Building Bazley's bound for ¹A₁, ³A₁ and ³B₂ in BHe₂⁷⁺ (isosceles triangle with apex angle 30°, R = 0.8 bohr)

Two electrons move in the continuum around fixed nuclei: He(1) and He(2) are each a distance R from B, at an angle of 30°, where R = 0.8. In atomic units Ĥ = h₁ + h₂ + 1/r₁₂, with h = −∇²/2 − 2/r_He(1) − 5/r_B − 2/r_He(2). Energies omit the nuclear repulsion, 4/0.414 + 2·10/0.8 ≈ 34.66. The point group is C2v, with He(1) at (0, 0.21, −0.43), B at (0, 0, 0.34) and He(2) at (0, −0.21, −0.43). In each of the sectors ¹A₁ (totally symmetric), ³A₁ and ³B₂ (transforming like y), the levels are E₀ ≤ E₁ ≤ …, with each multiplet counted once. Which configurations carry the lower bound on E₀?

Bounds are rounded outwards (lower ones down, upper ones up). Gaps and percentages come from the printed numbers.

The states of h below −2.08 are counted by the eigenvalues above 1 of its Birman–Schwinger kernel. Expanding that in 1950 Sturmians, with a bound on the rest, shows that eigenvalue number 30 is at most 0.963, so there are only 29: 12×a₁ + 7×b₂ + 7×b₁ + 3×a₂. Gaussian orbitals |i⟩ approximate those, and 2×a₁ + 2×b₂ + 2×b₁ more, marked °, allow for correlation. Bounds on their residuals prove h ≥ Σ eᵢ|i⟩⟨i| − 2.08(1 − P), where P projects on all 35. These are the main ones used below, with their radius about the centre of charge, their mean inverse distance from each kind of centre (which shows where they sit) and their e:

orbital | √⟨r²⟩ | ⟨1/r_He(1)⟩ | ⟨1/r_B⟩ | e
1a₁ | 0.459 | 1.39 | 4.82 | −17.701
2a₁ | 0.626 | 2.72 | 1.73 | −11.612
1b₂ | 0.818 | 1.48 | 1.42 | −7.727
3a₁ | 1.2 | 0.86 | 1.39 | −6.145
4a₁ | 1.1 | 1.28 | 1.27 | −5.209
2b₂ | 1.2 | 1.16 | 1.10 | −4.847
5a₁ | 1.5 | 0.99 | 0.88 | −4.637
3b₂ | 1.8 | 0.74 | 0.74 | −3.745
7a₁ | 2.3 | 0.53 | 0.70 | −3.169
7b₂ | 3.1 | 0.45 | 0.45 | −2.204
13a₁° | 1.3 | 1.08 | 2.95 | −1.290
14a₁° | 1.2 | 1.58 | 3.85 | −0.718
9b₂° | 1.5 | 1.67 | 1.73 | −0.007

Without repulsion a configuration has its bare energy, the sum of its e. A state with an electron outside P is only known to lie above −17.701 − 2.08 = −19.781, a ceiling on every bound from these orbitals. Bazley's projection restores part of the repulsion: by Cauchy–Schwarz, 1/r₁₂ is at least the operator that is (Q r₁₂ Q)⁻¹ on a set Q of configurations and 0 elsewhere, so that replacement lowers every level. A bound is set either by an eigenvalue of the matrix inside Q or by something left outside. Q starts from the lowest configuration. Each later step adds the lowest one outside if that holds the bound down, and otherwise the one that gains most at that step. The first few give a certificate: with their bare energies D on a diagonal and a rounded matrix M ≥ Q r₁₂ Q, completing squares in D + M⁻¹ − x leaves as many negative ones as there are eigenvalues below x. That is done with the exact M⁻¹ and shown rounded, without terms under 0.0005, and rounding M and x can leave it a little below the table's row for the same configurations. The conclusions use each table's last row, and not these short certificates.

¹A₁ has 14·15/2 (a₁⊗a₁) + 9·10/2 (b₂⊗b₂) + 9·10/2 (b₁⊗b₁) + 3·4/2 (a₂⊗a₂) = 201 configurations. From above, 256 correlated Gaussians give −32.5827, which leaves 2.8193 to recover from bare (1a₁)².

added to Q | its bare energy | bound set by | E₀ ≥ | recovered
(1a₁)² | −17.701 − 17.701 = −35.402 | Q's matrix | −33.228 | 77.1%
1a₁ 2a₁ | −17.701 − 11.612 = −29.313 | Q's matrix | −33.159 | 79.6%
1a₁ 3a₁ | −17.701 − 6.145 = −23.846 | Q's matrix | −33.114 | 81.2%
1a₁ 13a₁° | −17.701 − 1.290 = −18.991 | Q's matrix | −33.084 | 82.2%
1a₁ 7a₁ | −17.701 − 3.169 = −20.870 | Q's matrix | −33.052 | 83.4%
1a₁ 14a₁° | −17.701 − 0.718 = −18.419 | Q's matrix | −33.019 | 84.5%
1a₁ 5a₁ | −17.701 − 4.637 = −22.338 | Q's matrix | −33.004 | 85.1%
all 201 |  | Q's matrix | −32.835 | 91.1%

For the first three, with x = −33.12:

rows of M | rows of M⁻¹, to four decimals | diagonal of D + M⁻¹ − x
0.461  −0.120  −0.110 | 2.3099  0.3410  0.2178 | 0.0279
−0.120  0.765  0.075 | 0.3410  1.3668  −0.0620 | 5.1738
−0.110  0.075  1.049 | 0.2178  −0.0620  0.9806 | 10.2546

The quadratic form is about 10.255(v₃ + 0.021v₁ − 0.006v₂)² + 5.173(v₂ + 0.066v₁)² + 0.0007v₁². Outside Q nothing is below (2a₁)² at −23.224, so E₀ ≥ −33.12, against the table's −33.114.

³A₁ has 14·13/2 (a₁⊗a₁) + 9·8/2 (b₂⊗b₂) + 9·8/2 (b₁⊗b₁) + 3·2/2 (a₂⊗a₂) = 166 configurations. From above, 256 correlated Gaussians give −28.0339, which leaves 1.2791 to recover from bare 1a₁ 2a₁.

added to Q | its bare energy | bound set by | E₀ ≥ | recovered
1a₁ 2a₁ | −17.701 − 11.612 = −29.313 | Q's matrix | −28.175 | 89.0%
1a₁ 4a₁ | −17.701 − 5.209 = −22.910 | Q's matrix | −28.160 | 90.1%
2a₁ 3a₁ | −11.612 − 6.145 = −17.757 | Q's matrix | −28.148 | 91.1%
2a₁ 13a₁° | −11.612 − 1.290 = −12.902 | Q's matrix | −28.138 | 91.9%
2a₁ 4a₁ | −11.612 − 5.209 = −16.821 | Q's matrix | −28.132 | 92.3%
2a₁ 7a₁ | −11.612 − 3.169 = −14.781 | Q's matrix | −28.125 | 92.9%
1a₁ 5a₁ | −17.701 − 4.637 = −22.338 | Q's matrix | −28.119 | 93.3%
all 166 |  | Q's matrix | −28.079 | 96.5%

For the first three, with x = −28.149:

rows of M | rows of M⁻¹, to four decimals | diagonal of D + M⁻¹ − x
0.879  −0.126  −0.115 | 1.1683  0.1253  0.0972 | 0.0043
−0.126  1.165  0.013 | 0.1253  0.8719  0.0022 | 6.1109
−0.115  0.013  1.366 | 0.0972  0.0022  0.7402 | 11.1322

The quadratic form is about 11.132(v₃ + 0.009v₁)² + 6.111(v₂ + 0.020v₁)² + 0.0009v₁². Outside Q nothing is below 1a₁ 3a₁ at −23.846, so E₀ ≥ −28.149, against the table's −28.148.

³B₂ has 14·9 (a₁⊗b₂) + 9·3 (b₁⊗a₂) = 153 configurations. From above, 256 correlated Gaussians give −24.1808, which leaves 1.2472 to recover from bare 1a₁ 1b₂.

added to Q | its bare energy | bound set by | E₀ ≥ | recovered
1a₁ 1b₂ | −17.701 − 7.727 = −25.428 | Q's matrix | −24.334 | 87.7%
1a₁ 3b₂ | −17.701 − 3.745 = −21.446 | Q's matrix | −24.308 | 89.8%
1a₁ 9b₂° | −17.701 − 0.007 = −17.708 | Q's matrix | −24.296 | 90.8%
1a₁ 7b₂ | −17.701 − 2.204 = −19.905 | Q's matrix | −24.281 | 92.0%
1b₂ 3a₁ | −7.727 − 6.145 = −13.872 | Q's matrix | −24.271 | 92.8%
1a₁ 2b₂ | −17.701 − 4.847 = −22.548 | Q's matrix | −24.264 | 93.3%
2a₁ 2b₂ | −11.612 − 4.847 = −16.459 | Q's matrix | −24.258 | 93.8%
all 153 |  | Q's matrix | −24.215 | 97.3%

For the first three, with x = −24.298:

rows of M | rows of M⁻¹, to four decimals | diagonal of D + M⁻¹ − x
0.914  −0.210  −0.086 | 1.1394  0.1514  0.1123 | 0.0094
−0.210  1.756  −0.236 | 0.1514  0.6052  0.1308 | 3.4572
−0.086  −0.236  1.191 | 0.1123  0.1308  0.8737 | 7.4637

The quadratic form is about 7.464(v₃ + 0.015v₁ + 0.018v₂)² + 3.455(v₂ + 0.043v₁)² + 0.0013v₁². Outside Q nothing is below 1a₁ 2b₂ at −22.548, so E₀ ≥ −24.298, against the table's −24.296.

Taking out of the full Q every configuration with an orbital of one symmetry lowers the bounds by:

orbitals | ¹A₁ | ³A₁ | ³B₂
a₁ | 2.567 (to bare (1a₁)²) | 1.234 (to bare 1a₁ 2a₁) | 1.213 (to bare 1a₁ 1b₂)
b₂ | 0.032 | 0.004 | 1.213 (to bare 1a₁ 1b₂)
b₁ | 0.033 | 0.004 | 0.002
a₂ | under 0.001 | under 0.001 | 0.002

The full bounds took 19 s. In the vector that attains each (uncertified), the slack comes from the projected repulsion and from replacing h by e. Those two parts reach from the unrounded bound up to that vector's own true energy, and so need not add up to the gap to the Gaussians' upper bound. That gap is also given relative to the ionization energy (the ion's ground energy, from a separate trial function, less this level's upper bound: −17.698 + 32.582 = 14.884 for ¹A₁, −17.698 + 28.033 = 10.335 for ³A₁, −17.698 + 24.180 = 6.482 for ³B₂).

sector | leading weights | true − projected repulsion | ⟨h₁ + h₂⟩ − bare | gap
¹A₁ | (1a₁)² 0.988, 1a₁ 2a₁ 0.0078, 1a₁ 3a₁ 0.0014 | 2.7301 − 2.4698 = 0.2603 | 0.0145 | 0.2523 (1.7%)
³A₁ | 1a₁ 2a₁ 0.998, 1a₁ 4a₁ 0.00071, 1a₁ 5a₁ 0.00016 | 1.2549 − 1.2211 = 0.0338 | 0.0136 | 0.0451 (0.44%)
³B₂ | 1a₁ 1b₂ 0.992, 1a₁ 3b₂ 0.0032, 1a₁ 2b₂ 0.0022 | 1.2096 − 1.1810 = 0.0286 | 0.0093 | 0.0342 (0.53%)